Ground-state energy of a 1:1 mixture of parallel dipoles with Z = 1 and 8 in 2 dimensions

Classical parallel dipoles of the species P and Q, with moments Z = 1 and 8, fill a plane in the proportions 1:1. The pair energy is Z_i Z_j/r³. The dipoles are normal to the plane, and there is one per unit area on average. Bound E₀, the infimum of the energy per formula unit PQ over all periodic arrangements, with any cell.

Bounds are rounded outwards (lower ones down, upper ones up). Gaps and other differences come from the printed bounds.

Write 1/r³ = (2/√π) ∫ √τ exp(−τr²) dτ. Each Gaussian is nonnegative and so is its transform, so it contributes at least the larger of 0 and ½[(81/2)π/τ − 65], from the mean density and ΣZ² = 65. They cross at τ = (81/130)π. Integrating gives Onsager's smearing bound, E₀ ≥ (4π/3) × 65 × (81/130)^(3/2) ≥ 133.9.

A crystal with the energy ε per particle at density 1 has ερ^(3/2) at density ρ. Coexisting crystals at equal pressure then have the mean energy ⟨ε^(2/5)⟩^(5/2), so the table gives ε^(2/5). It has the pure crystals and the best compounds tried (overall or for this composition), whose free parameters are tuned within a range.
formula | structure type | if unmixed | change | value, at most
P | triangular | – | – | 1.8163618
Q | triangular | – | – | 9.5868147
PQ | checkerboard | 5.7015883 | −0.070 | 5.6315017
PQ | alternating rows (b/a = 1.3) | 5.7015883 | −0.037 | 5.6642031
PQ | honeycomb | 5.7015883 | −0.0043 | 5.6972972
P₂Q | double rows (b/a = 2.44) | 4.4065128 | −0.078 | 4.3281541
P₂Q | centred honeycomb | 4.4065128 | −0.069 | 4.3370364
P₃Q | centred kagome | 3.7589750 | −0.032 | 3.7270505
P₄Q | squares in squares | 3.3704524 | −0.067 | 3.3030152
P₆Q | triangles in triangles | 2.9264265 | −0.033 | 2.8937716
The lowest combination with the right composition is PQ, with E ≤ 150.5188. Here PQ is p4mm with a = 1.414, P at (0, 0), Q at (1/2, 1/2).

More generally, replace each pair energy by a smooth h_ij(r) that is no larger. If the matrix of Fourier transforms ĥ_ij(k) is positive semidefinite, the sum of h over all pairs and self-pairs is a sum of squares over k, so keeping k = 0 alone gives E₀ ≥ [Σ n_i n_j ĥ_ij(0)/2 − Σ n_i h_ii(0)]/2, where n = 1, 1. A semidefinite program takes h_ij as a Gaussian-smoothed pair energy plus a polynomial in r² times a Gaussian, and interval arithmetic verifies it. Its dual is the relaxed optimum, a set of neighbour shells (uncertified, and counted only above 0.02 neighbours) that no crystal need have. The table has the nearest shell of each kind of pair. Gaps are relative to the size of the upper bound.
method | P around P | Q around P | Q around Q | lower bound | gap | seconds (per Gaussian width)
Gaussians | – | – | – | 133.9 | 11% | –
degree 3 | 0.45 at 0.71 | 3.99 at 1.01 | 5.75 at 1.48 | 149.830 | 0.46% | 0.3
degree 7 | 0.16 at 0.74 | 4.05 at 1.01 | 3.93 at 1.40 | 150.4490 | 0.046% | 0.6
degree 15 | 0.078 at 0.73 | 4.06 at 1.01 | 3.8 at 1.40 | 150.4977 | 0.014% | 0.95
degree 25 | 0.088 at 0.73 | 4.05 at 1.01 | 3.81 at 1.40 | 150.4999 | 0.013% | 2.8
So 150.4999 ≤ E₀ ≤ 150.5188. For comparison, PQ has 4 P around P at 1.41, 4 Q around P at 1.00 and 4 Q around Q at 1.41.

Do the species mix? For one species with Z = 1 at density 1, the same method proves an energy ε of at least 4.4463725 per particle. By scaling, a fully separated state, whatever its crystals, has E ≥ 2[Σ n (Z²ε)^(2/5)/2]^(5/2) ≥ 155.2457, and the pure crystals above give E ≤ 155.2458. The combination above is lower, so mixing saves between 4.7269 and 4.7459 per formula unit.